Diamagnetism and the Landau bound combined

(a) A particle in the plane has H = Π² + V, where Π = p − A and ħ = 2m = 1. The field curl A is B = 2r², and V = r⁴/2. Enclose its lowest energy E₀ over all angular momenta.
(b) As in (a), with B = 4r².
(c) As in (a), with B = 6r².

Bounds are rounded outwards (lower ones down, upper ones up). Gaps and percentages come from the rounded numbers as printed.

(a) As [Π₁, Π₂] = iB, Π² − B is a square. By the diamagnetic inequality also Π² ≥ div W − W² for any radial field W, with div W = W′ + W/r. Mixing them in shares θ and 1 − θ gives H ≥ U = V + θB + (1 − θ)(div W − W²).

θ = 1 has U = r⁴/2 + 2r², and so E₀ ≥ 0.

θ = 0 with W = r²/3 + 5r/6 has
  U = r⁴/2 + (−r⁴/9 − 5r³/9 − 25r²/36 + r + 5/3) = 7r⁴/18 − 5r³/9 − 25r²/36 + r + 5/3
  U − 5/3 = 7r⁴/18 − 5r³/9 − 25r²/36 + r = r(r − 4/3)²(7r/18 + 575/3456) + (121/384)r(r − 148/99)² ≥ 0
so E₀ ≥ 5/3 > 1.666.

θ = 1/4 with W = r²/5 + 6r/5 has
  U = r⁴/2 + (1/4)·2r² + (3/4)(−r⁴/25 − 12r³/25 − 36r²/25 + 3r/5 + 12/5) = 47r⁴/100 − 9r³/25 − 29r²/50 + 9r/20 + 9/5
  U − 7/4 = (r − 1)²(47r²/100 + 11r/20 + 1/20) + 3r³/100 ≥ 0
so E₀ ≥ 7/4 = 1.75.

Upper bound. Take A azimuthal, of size r³/2. Radial states see the potential r⁶/4 + r⁴/2. Take ψ = (1 + r²)φ with φ = e^(−5r²/4), so that ψ′/φ = −5r³/2 − r/2. Averaging over the normalized φ², ⟨rⁿ⁺²⟩/⟨rⁿ⟩ = (n + 2)/5, so ⟨r²⟩ = 2/5, ⟨r⁴⟩ = 8/25, ⟨r⁶⟩ = 48/125, ⟨r⁸⟩ = 384/625 and ⟨r¹⁰⟩ = 768/625. Then
  norm = ⟨r⁴ + 2r² + 1⟩ = 8/25 + 4/5 + 1 = 53/25
  kinetic = ⟨25r⁶/4 + 5r⁴/2 + r²/4⟩ = 12/5 + 4/5 + 1/10 = 33/10
  potential = ⟨r¹⁰/4 + r⁸ + 5r⁶/4 + r⁴/2⟩ = 192/625 + 384/625 + 12/25 + 4/25 = 976/625
and E₀ ≤ (33/10 + 976/625)/(53/25) = 6077/2650 < 2.294.

So 1.750 ≤ E₀ ≤ 2.294, a gap of 28% of ⟨Π²⟩ (1.91). Numerically (uncertified) E₀ ≈ 2.2747. On the same scale the lower bounds 0.000, 1.666 and 1.750 miss it by 119%, 32% and 27%, and the upper by 1.0%.

(b) θ = 1 has U = r⁴/2 + 4r², and so E₀ ≥ 0.

θ = 0 with W = r²/3 + 5r/6 has
  U = r⁴/2 + (−r⁴/9 − 5r³/9 − 25r²/36 + r + 5/3) = 7r⁴/18 − 5r³/9 − 25r²/36 + r + 5/3
  U − 5/3 = 7r⁴/18 − 5r³/9 − 25r²/36 + r = r(r − 4/3)²(7r/18 + 575/3456) + (121/384)r(r − 148/99)² ≥ 0
so E₀ ≥ 5/3 > 1.666.

θ = 1/3 with W = r²/6 + 5r/3 has
  U = r⁴/2 + (1/3)·4r² + (2/3)(−r⁴/36 − 5r³/9 − 25r²/9 + r/2 + 10/3) = 13r⁴/27 − 10r³/27 − 14r²/27 + r/3 + 20/9
  U − 19/9 = 13r⁴/27 − 10r³/27 − 14r²/27 + r/3 + 1/9 = (r − 1)²(13r²/27 + 5r/9 + 1/9) + r³/27 ≥ 0
so E₀ ≥ 19/9 > 2.111.

Upper bound. Take A azimuthal, of size r³. Radial states see the potential r⁶ + r⁴/2. Take ψ = (1 + 3r²/4)φ with φ = e^(−3r²/2), so that ψ′/φ = −9r³/4 − 3r/2. Averaging over the normalized φ², ⟨rⁿ⁺²⟩/⟨rⁿ⟩ = (n + 2)/6, so ⟨r²⟩ = 1/3, ⟨r⁴⟩ = 2/9, ⟨r⁶⟩ = 2/9, ⟨r⁸⟩ = 8/27 and ⟨r¹⁰⟩ = 40/81. Then
  norm = ⟨9r⁴/16 + 3r²/2 + 1⟩ = 1/8 + 1/2 + 1 = 13/8
  kinetic = ⟨81r⁶/16 + 27r⁴/4 + 9r²/4⟩ = 9/8 + 3/2 + 3/4 = 27/8
  potential = ⟨9r¹⁰/16 + 57r⁸/32 + 7r⁶/4 + r⁴/2⟩ = 5/18 + 19/36 + 7/18 + 1/9 = 47/36
and E₀ ≤ (27/8 + 47/36)/(13/8) = 337/117 < 2.881.

So 2.111 ≤ E₀ ≤ 2.881, a gap of 29% of ⟨Π²⟩ (2.62). Numerically (uncertified) E₀ ≈ 2.8469. On the same scale the lower bounds 0.000, 1.666 and 2.111 miss it by 109%, 45% and 28%, and the upper by 1.3%.

(c) θ = 1 has U = r⁴/2 + 6r², and so E₀ ≥ 0.

θ = 0 with W = r²/6 + r has
  U = r⁴/2 + (−r⁴/36 − r³/3 − r² + r/2 + 2) = 17r⁴/36 − r³/3 − r² + r/2 + 2
  U − 31/20 = 17r⁴/36 − r³/3 − r² + r/2 + 9/20 = r(r − 6/5)²(17r/36 + 4/5) + (6/25)(r − 163/120)² + 431/60000 ≥ 0
so E₀ ≥ 31/20 = 1.55.

θ = 1/2 with W = 5r/2 has
  U = r⁴/2 + (1/2)·6r² + (1/2)(5 − 25r²/4) = r⁴/2 − r²/8 + 5/2
  U − 239/96 = r⁴/2 − r²/8 + 1/96 = (3/8)(r² − 1/6)² + r⁴/8 ≥ 0
so E₀ ≥ 239/96 > 2.489.

Upper bound. Take A azimuthal, of size 3r³/2. Radial states see the potential 9r⁶/4 + r⁴/2. Take ψ = (1 + 3r²/2)φ with φ = e^(−2r²), so that ψ′/φ = −6r³ − r. Averaging over the normalized φ², ⟨rⁿ⁺²⟩/⟨rⁿ⟩ = (n + 2)/8, so ⟨r²⟩ = 1/4, ⟨r⁴⟩ = 1/8, ⟨r⁶⟩ = 3/32, ⟨r⁸⟩ = 3/32 and ⟨r¹⁰⟩ = 15/128. Then
  norm = ⟨9r⁴/4 + 3r² + 1⟩ = 9/32 + 3/4 + 1 = 65/32
  kinetic = ⟨36r⁶ + 12r⁴ + r²⟩ = 27/8 + 3/2 + 1/4 = 41/8
  potential = ⟨81r¹⁰/16 + 63r⁸/8 + 15r⁶/4 + r⁴/2⟩ = 1215/2048 + 189/256 + 45/128 + 1/16 = 3575/2048
and E₀ ≤ (41/8 + 3575/2048)/(65/32) = 14071/4160 < 3.383.

So 2.489 ≤ E₀ ≤ 3.383, a gap of 28% of ⟨Π²⟩ (3.20). Numerically (uncertified) E₀ ≈ 3.3587. On the same scale the lower bounds 0.000, 1.550 and 2.489 miss it by 105%, 57% and 27%, and the upper by 0.76%.